Building the Kantorovich potential of four electrons on 12 sites of a honeycomb lattice

A finite lattice model has four electrons, at most two per site. Along two unit vectors at 60°, the sites are A (2,0), B (3,0), C (1,1), D (3,1), E (4,1), F (1,2), G (2,2), H (4,2), J (0,3), K (2,3), L (3,3), M (1,4):

   A B
  C   D E
   F G   H
  J   K L
     M

The Coulomb pair energy 120/r is rounded to w = 120, 69, 60, 45, 40, 35, 33 at squared distances r² = 1, 3, 4, 7, 9, 12, 13. A pair on one site has w = 360. The mean occupations are ρ = A 0.15, B 0.15, C 0.2, D 0.25, E 0.2, F 0.3, G 0.35, H 0.25, J 0.35, K 0.5, L 0.35, M 0.95. A plan is a mixture of configurations (lists of occupied sites) with these means, and V is the least mean repulsion of any plan. No quantum state with these occupations has less.

The pair energies are
    A   B   C   D   E   F   G   H   J   K   L   M
A 360 120 120  69  45  69  60  35  45  40  33  33
B     360  69 120  69  60  69  45  40  45  40  35
C         360  60  40 120  69  33  69  45  35  40
D             360 120  69 120  69  45  69  60  45
E                 360  45  69 120  35  60  69  40
F                     360 120  40 120  69  45  60
G                         360  60  69 120  69  69
H                             360  33  69 120  45
J                                 360  60  40  69
K                                     360 120 120
L                                         360  69
M                                             360

Given any potential u on the sites, call a configuration's repulsion minus its sum of u its net energy. If c is the lowest of the 1221 net energies, averaging gives V ≥ c + Σ u_i ρ_i. Start from the Hartree potential Σ_j w_ij ρ_j, rounded: u = A 251, B 267, C 289, D 348, E 299, F 379, G 428, H 314, J 349, K 488, L 380, M 541. The lowest is DFKM, with c = 432 − 348 − 379 − 488 − 541 = −1324, so V ≥ −1324 + 1637.4 = 313.4.

If every lowest configuration has at most k electrons in a set S, but ρ(S) > k, raising u on S by δ gains δ(ρ(S) − k), until a fuller configuration ties. Each step scans many sets for an S with a large gain. It lists the configurations that are lowest, then one that ties with them soonest and its present net energy.
1. S = ABCDEGH has ρ = 1.55 but gets 1 from DFKM. CGHM has 3 there, at 316 − 289 − 428 − 314 − 541 = −1256, so δ = 68/2 = 34. Now u = (285, 301, 323, 382, 333, 379, 462, 348, 349, 488, 380, 541), c = −1358, V ≥ 332.1.
2. S = AB has ρ = 0.3 but gets none from CGHM, DFKM. AGLM has 1 there, at 333 − 285 − 462 − 380 − 541 = −1335, so δ = 23. Now u = (308, 324, 323, 382, 333, 379, 462, 348, 349, 488, 380, 541), c = −1358, V ≥ 339.
3. S = ABCDEFGHJKL has ρ = 3.05 but gets 3 from AGLM, CGHM, DFKM. GHJK has 4 there, at 411 − 462 − 348 − 349 − 488 = −1236, so δ = 122. Now u = (430, 446, 445, 504, 455, 501, 584, 470, 471, 610, 502, 541), c = −1724, V ≥ 345.1.
4. S = ABCEFJ has ρ = 1.35 but gets 1 from AGLM, CGHM, DFKM, GHJK. EFKM has 2 there, at 394 − 455 − 501 − 610 − 541 = −1713, so δ = 11. Now u = (441, 457, 456, 504, 466, 512, 584, 470, 482, 610, 502, 541), c = −1735, V ≥ 348.95.
5. S = ABCDEFHJLM has ρ = 3.15 but gets at most 3 from AGLM, CGHM, DFKM, EFKM, GHJK. DFLM has 4 there, at 348 − 504 − 512 − 502 − 541 = −1711, so δ = 24. Now u = (465, 481, 480, 528, 490, 536, 584, 494, 506, 610, 526, 565), c = −1807, V ≥ 352.55.
6. S = HJKL has ρ = 1.45 but gets 1 from AGLM, CGHM, DFKM, DFLM, EFKM. GHJM has 2 there, at 345 − 584 − 494 − 506 − 565 = −1804, so δ = 3. Now u = (465, 481, 480, 528, 490, 536, 584, 497, 509, 613, 529, 565), c = −1810, V ≥ 353.9.
7. S = CJKLM has ρ = 2.35 but gets 2 from AGLM, CGHM, DFKM, DFLM, EFKM, GHJM. CDKM has 3 there, at 379 − 480 − 528 − 613 − 565 = −1807, so δ = 3. Now u = (465, 481, 483, 528, 490, 536, 584, 497, 512, 616, 532, 568), c = −1816, V ≥ 354.95.
8. S = BHKLM has ρ = 2.2 but gets 2 from AGLM, CDKM, CGHM, CGLM, DFKM, DFLM, DJKM, EFKM, GHJM. BGLM has 3 there, at 351 − 481 − 584 − 532 − 568 = −1814, so δ = 2. Now u = (465, 483, 483, 528, 490, 536, 584, 499, 512, 618, 534, 570), c = −1820, V ≥ 355.35.
9. S = ABCFJM has ρ = 2.1 but gets 2 from AGLM, BGLM, BHJK, CDKM, CGHM, CGLM, DFKM, DFLM, DJKM, EFKM, FHKM, GHJM. BFKM has 3 there, at 389 − 483 − 536 − 618 − 570 = −1818, so δ = 2. Now u = (467, 485, 485, 528, 490, 538, 584, 499, 514, 618, 534, 572), c = −1824, V ≥ 355.55.

No set is short now, yet the lowest configurations still can't be mixed into ρ. Maximizing over all potentials at once, a linear program, gives u = (469, 487, 487, 526, 492, 536, 578, 499, 516, 614, 534, 576), c = −1824 and V ≥ 356.25. Its lowest configurations do yield a plan, which attains that bound:
probability | configuration | repulsion | sum of u
0.15 | AGLM | 60 + 33 + 33 + 69 + 69 + 69 = 333 | 2157
0.15 | DFLM | 69 + 60 + 45 + 45 + 60 + 69 = 348 | 2172
0.15 | EFKM | 45 + 60 + 40 + 69 + 60 + 120 = 394 | 2218
0.15 | GHJM | 60 + 69 + 69 + 33 + 45 + 69 = 345 | 2169
0.1 | BJKM | 40 + 45 + 35 + 60 + 69 + 120 = 369 | 2193
0.05 | BHJK | 45 + 40 + 45 + 33 + 69 + 60 = 292 | 2116
0.05 | CDKM | 60 + 45 + 40 + 69 + 45 + 120 = 379 | 2203
0.05 | CEKM | 40 + 45 + 40 + 60 + 40 + 120 = 345 | 2169
0.05 | CGLM | 69 + 35 + 40 + 69 + 69 + 69 = 351 | 2175
0.05 | CHKM | 33 + 45 + 40 + 69 + 45 + 120 = 352 | 2176
0.05 | DJKM | 45 + 69 + 45 + 60 + 69 + 120 = 408 | 2232
Hence V = 0.15·333 + 0.15·348 + 0.15·394 + 0.15·345 + 0.1·369 + 0.05·292 + 0.05·379 + 0.05·345 + 0.05·351 + 0.05·352 + 0.05·408 = 356.25, which is 462.38 below the mean field, ½Σ_ij w_ij ρ_i ρ_j = 818.63. Relative to that 462.38, the gap was 9.3% initially, 3.7% after step 2, 0.80% after step 5, 0.28% after step 7 and 0.15% after step 9.